Temple's bound by hand for the lowest S level of charges −3, −2, +6 with masses 1, 1, 4

Particles 1, 2 and 3 have charges −3, −2, +6 and masses 1, 1, 4, and move in continuous space. With ħ = 1,
H = p₁²/2 + p₂²/2 + p₃²/8 − 18/r₁ − 12/r₂ + 6/r₁₂,
where r₁ and r₂ are measured from particle 3 and p₃ = −p₁ − p₂.
The S sector has L = 0 and even parity. Its continuum starts at E∞ = −129.6, the 1s energy of the pair (1, 3), whose reduced mass is 0.8. Enclose its lowest level E₁ with a single exponential, relative to the binding energy B = E∞ − E₁.

Bounds are rounded outwards (lower ones down, upper ones up). Gaps and the final percentages come from the printed numbers.

Removing the recoil. Particle 3's kinetic energy and a share of particle 1's attraction form a hydrogenic problem, so p₃²/8 − 3.6/r₁ ≥ −4 × 3.6²/2. That leaves an atom with a fixed centre:
H ≥ H′ = p₁²/2 + p₂²/2 − 14.4/r₁ − 12/r₂ + 6/r₁₂ − 25.92

The next level. Removing the positive term 6/r₁₂ lowers the first levels to −201.6 (1s1s), −147.6 (1s2s) and −137.6 (1s3s). On 1s1s and 1s2s, r₁₂ has the matrix D ≈ [0.1677, −0.03945; −0.03945, 0.5128], and by Cauchy–Schwarz 1/r₁₂ is at least the operator that is D⁻¹ on them and 0 elsewhere (Bazley's projection). Adding 6D⁻¹ to their energies gives [−165.16, 2.80; 2.80, −135.68], with eigenvalues −165.42 and −135.42. 1s3s and the higher states stay put, so, rounding down, E₂ ≥ −137.6. With no level in between, (H − E₁)(H + 137.6) ≥ 0, which is Temple's E₁ ≥ ⟨H⟩ − σ²/(−137.6 − ⟨H⟩) for a state with ⟨H⟩ < −137.6 and variance σ².

An uncorrelated function. Take φ = exp(−14r₁ − 6.5r₂), with θᵢ the angle at particle i:
Hφ/φ ≈ −148.906 − 0.5/r₁ − 3.875/r₂ + 6/r₁₂ − 22.75 cos θ₃.
Here ⟨1/r₁⟩ = 14, ⟨1/r₂⟩ = 6.5, ⟨1/r₁₂⟩ ≈ 5.400 and ⟨cos θ₃⟩ = 0, so ⟨H⟩ ≈ −148.906 − 7.000 − 25.188 + 32.400 = −148.694, which rounds up to −148.69. Also ⟨1/r₁₂²⟩ ≈ 51.11, ⟨1/r₁²⟩ = 392, ⟨1/(r₁r₁₂)⟩ = 137592/1681, ⟨1/r₂²⟩ = 84.5, ⟨1/(r₂r₁₂)⟩ = 81627/1681, ⟨cos² θ₃⟩ = 1/3 and ⟨cos θ₃/r₁₂⟩ = 66248/68921. The covariances of 1/r₁, 1/r₂, 1/r₁₂ and cos θ₃ are
[196, 0, 6.25, 0; 0, 42.3, 13.5, 0; 6.25, 13.5, 22.0, 0.961; 0, 0, 0.961, 0.333].
Weighted by the coefficients in Hφ/φ, the diagonal gives 49 + 635 + 792 + 172 and the cross terms −928, so σ² ≈ 720. Subtracting 720/11.09 gives −213.7 ≤ E₁ ≤ −148.69.

A correlated function. Take φ = exp(−14r₁ − 8r₂ + 0.75r₁₂):
Hφ/φ = −163.0625 − 0.5/r₁ − 2/r₂ + 4.5/r₁₂ + 10.5 cos θ₁ + 6 cos θ₂ − 28 cos θ₃.
Here ⟨1/r₁⟩ ≈ 13.655, ⟨1/r₂⟩ ≈ 7.3961, ⟨1/r₁₂⟩ ≈ 5.6916, ⟨cos θ₁⟩ ≈ 0.46012, ⟨cos θ₂⟩ ≈ 0.80521 and ⟨cos θ₃⟩ ≈ −0.043136, so ⟨H⟩ ≈ −163.0625 − 6.8275 − 14.7922 + 25.6122 + 4.8313 + 4.8313 + 1.2078 = −148.1996, which rounds up to −148.19. The covariances of 1/r₁, 1/r₂, 1/r₁₂, cos θ₁, cos θ₂ and cos θ₃ are
[189, −0.787, 8.39, −1.77, 1.05, 0.166; −0.787, 56.3, 14.7, 1.05, −1.04, 0.0557; 8.39, 14.7, 23.2, −0.328, −0.573, 1.05; −1.77, 1.05, −0.328, 0.262, −0.0409, −0.221; 1.05, −1.04, −0.573, −0.0409, 0.0993, −0.0743; 0.166, 0.0557, 1.05, −0.221, −0.0743, 0.330].
Weighted by the coefficients in Hφ/φ, the diagonal gives 47.3 + 225.2 + 469.8 + 28.9 + 3.6 + 258.7 and the cross terms −476.7, so σ² ≈ 557. Subtracting 557/10.59 gives −200.8 ≤ E₁ ≤ −148.19.

For scale, a separate calculation with 126 Hylleraas terms gives −149.6744 ≤ E₁ ≤ −149.6729, whose upper end gives B ≈ 20.1. These are several choices of exp(−αr₁ − βr₂ + γr₁₂), some tuned on a coarse grid:
choice | α, β, γ | E₁ ≤ | σ² | E₁ ≥ | gap/B
hydrogenic | 14.4, 9.6, 0 | −144.34 | 1150 | −315 | 8.5
tuned for ⟨H⟩ at γ = 0 | 14, 6.5, 0 | −148.69 | 720 | −213.7 | 3.2
tuned for Temple at γ = 0 | 14, 6.5, 0 | −148.69 | 720 | −213.7 | 3.2
tuned for ⟨H⟩ | 14, 6.5, 0 | −148.69 | 720 | −213.7 | 3.2
tuned for Temple | 14, 8, 0.75 | −148.19 | 557 | −200.8 | 2.6
exact cusps | 14.4, 9.6, 3 | −142.69 | 1520 | −442 | 15

One more term, ψ = (1 + t f) exp(−14r₁ − 8r₂ + 0.75r₁₂), with t chosen for the lower bound:
f | t | E₁ ≤ | σ² | E₁ ≥ | gap/B
r₁₂² | −1.1 | −148.16 | 490 | −194.6 | 2.3
r₁r₂ cos θ₃ | 4.5 | −149.01 | 378.6 | −182.2 | 1.7
(r₁ − r₂)² | 1.5 | −148.608 | 454.5 | −189.9 | 2.1
r₁r₂ | −1.2 | −148.16 | 526 | −198.0 | 2.5
r₂² | 6 | −147.76 | 408 | −188.0 | 2.0
The table leaves out f = r₁₂, r₁, r₂ and (r₁₂ − r₂), each of which removes under 3% of the lower bound's error. For f = r₁r₂ cos θ₃, in Lehmann's form, E₁ ≥ −137.6 + ‖(H + 137.6)ψ‖²/⟨ψ|H + 137.6|ψ⟩ ≈ −137.6 − (669.7 − 71.54t + 7.809t²)/(10.60 + 0.3597t − 0.04284t²), which at t = 4.5 is at least −182.2.

Measured from −149.6729, that function's upper bound is 3.3% of B higher and its lower bound 160% lower, against 260% without repulsion. Bazley's small matrix itself gives E₁ ≥ −165.5, which is 79% lower, and so beats every Temple bound from these one- and two-term functions.